Local-energy lower bounds in the S sector of a bulk D⁻ centre with masses 2 : 1

Particles 1 and 2 are electrons from different bands, with masses 2 and 1, and 3 is a fixed donor. They move in a continuous medium with parabolic bands and 1/r potentials. With ħ = e²/ε = 1,
H = p₁²/4 + p₂²/2 − 1/r₁ − 1/r₂ + 1/r₁₂,
where r₁ and r₂ are measured from particle 3.
The S sector has L = 0 and even parity. Its continuum starts at E∞ = −1, the 1s energy of the neutral donor (1, 3). Bound the bottom E₁ of its spectrum from below without knowing any higher level, with gaps relative to |E∞|.

Bounds are rounded outwards (lower ones down, upper ones up). Gaps come from the printed numbers, as does the final percentage, which is rounded up.

Barta's inequality. Take φ = exp(−S), which needn't be normalizable. Writing ψ = φf gives ⟨H⟩ = ∫ |φ|² Σᵢ|∇ᵢf|²/(2mᵢ) + ⟨Hφ/φ⟩, so E₁ is at least the infimum of the local energy Hφ/φ = V + Σᵢ(ΔᵢS − |∇ᵢS|²)/(2mᵢ). The poles of the potential V cancel if S's slope in each distance is exactly that pair's reduced mass times its attraction, here 2 × 1, 1 × 1 and −(2/3) × 1. That gives S₀ = 2r₁ + r₂ − (2/3)r₁₂ and, with θᵢ the angle at particle i,
Hφ/φ = −11/6 + (2/3) cos θ₁ + (2/3) cos θ₂.
This is least on a straight line, since a stationary triangle would need all three cosines' coefficients to share a strict sign. With particle 1, 2 or 3 in the middle it is −11/6, −11/6 or −0.5, so E₁ ≥ −11/6. Dropping the repulsion gives −1.5, which is better. From above, 126 Hylleraas terms reach only −0.9999378, so the bound is E₁ ≤ E∞ ≤ −1.0000000.

Cubic corrections. Take S = S₀ + P/(ℓ² + r₁² + r₂²) with ℓ = 2, where the cubic P leaves those slopes unchanged wherever two particles meet. Hφ/φ is concave in P, so the best P solves a convex problem. Its terms were dropped one at a time, always the one least missed on a sample of triangles. The table admits them in the reverse order, and gives the best bound so far:
term added | E₁ ≥ | gap/|E∞|
r₁₂² | −11/6 | 0.83
r₂(r₁² − r₁₂²) | −11/6 | 0.83
r₁³ | −1.743 | 0.74
r₂³ | −1.452 | 0.45
r₁(r₂² − r₁₂²) | −1.273 | 0.27
r₁₂³ | −1.257 | 0.26
[r₁r₂(r₁ + r₂ − r₁₂) + r₁₂(r₁² + r₂²)/2] | −1.152 | 0.15
r₂² | −1.146 | 0.15
r₁² | −1.123 | 0.12
r₁₂(r₁² − r₂²) | −1.121 | 0.12
With all the terms, ℓ = 0.3 gives −1.226, ℓ = 0.7 gives −1.175 and ℓ = 6 gives −1.237.

Certificates. Clearing denominators turns Hφ/φ − E into a polynomial of degree 11, and its Bernstein coefficients are checked to be nonnegative on boxes of size and shape that cover all triangles, however large. With P's coefficients rounded, which can cost a little,
P = 0.67r₁₂² − 0.86r₁³ − 0.61r₂³ − 0.41r₂(r₁² − r₁₂²) proves E₁ ≥ −1.453;
P = 0.72r₁₂² − 0.52r₁³ − 0.41r₂³ − 0.12r₁(r₂² − r₁₂²) − 0.21r₂(r₁² − r₁₂²) proves E₁ ≥ −1.278;
P = 0.962r₁² + 0.799r₂² + 0.33r₁₂² − 0.951r₁³ − 0.819r₂³ − 0.319r₁₂³ − 0.472r₁(r₂² − r₁₂²) − 0.638r₂(r₁² − r₁₂²) + 0.611[r₁r₂(r₁ + r₂ − r₁₂) + r₁₂(r₁² + r₂²)/2] proves E₁ ≥ −1.123. On a few triangles, the local energy of S₀ compares as follows with that for the last P, whose three parts use the unrounded slopes:
r₁, r₂, r₁₂ | Hφ/φ for S₀ | S's three slopes | V | terms linear in S | quadratic term | Hφ/φ
0.7, 1.4, 1.4 | −1.08 | 2.01, 0.791, −0.260 | −1.429 | 1.563 | −1.128 | −0.994
0.7, 3.5, 4.2 | −0.50 | 2.09, 0.342, −0.0802 | −1.476 | 1.503 | −1.046 | −1.019
1.4, 0.7, 0.7 | −1.83 | 1.63, 1.02, −0.404 | −0.714 | 1.132 | −1.384 | −0.966
1.4, 2.1, 2.8 | −0.79 | 1.81, 0.651, −0.117 | −0.83 | 0.64 | −0.90 | −1.09
1.4, 7, 7 | −1.11 | 2.05, 0.105, 0.0444 | −0.71 | 0.73 | −1.07 | −1.05
2.1, 2.8, 3.5 | −0.90 | 1.62, 0.532, −0.0402 | −0.5476 | 0.3442 | −0.7597 | −0.9631
2.8, 3.5, 0.7 | −1.83 | 1.66, 0.507, −0.454 | 0.79 | −0.49 | −1.12 | −0.82
3.5, 1.4, 2.8 | −1.43 | 1.06, 1.08, −0.121 | −0.643 | 0.778 | −0.852 | −0.717

What holds the cubic bound down at ℓ = 2. The dual optimum (uncertified) is a distribution over the triangles where Hφ/φ is least. Each row merges nearby triangles and shows the heaviest:
weight | r₁, r₂, r₁₂
56% | 1.14, 2.20, 2.93
15% | infinitely large, as 1.00 : 1.00 : ≈ 0 (flat)
14% | ≈ 0, 1.66, 1.66 (flat)
7% | 0.614, 0.614, ≈ 0 (flat)
6% | infinitely large, as 1.00 : ≈ 0 : 1.00 (flat)
2% | 1.20, ≈ 0, 1.20 (flat)
< 1% | all others

Higher degrees. Take S = S₀ + P/(ℓ² + r₁² + r₂²)ⁿ, with P of degree 2n + 1 and ℓ from a coarse scan:
n | coefficients | ℓ | E₁ ≥ | gap/|E∞| | seconds
1 | 10 | 2 | −1.121 | 0.12 | 0.7
2 | 40 | 2 | −1.00213 | 0.0021 | 10
3 | 98 | 2 | −1.0000101 | 1.0e-5 | 70
At n = 3 the search stopped at its tolerance, 1e-5 of the energy.
So −1.0000101 ≤ E₁ ≤ −1.0000000. That doesn't decide whether electron 2 binds, but any binding is under 0.0011% of |E∞|.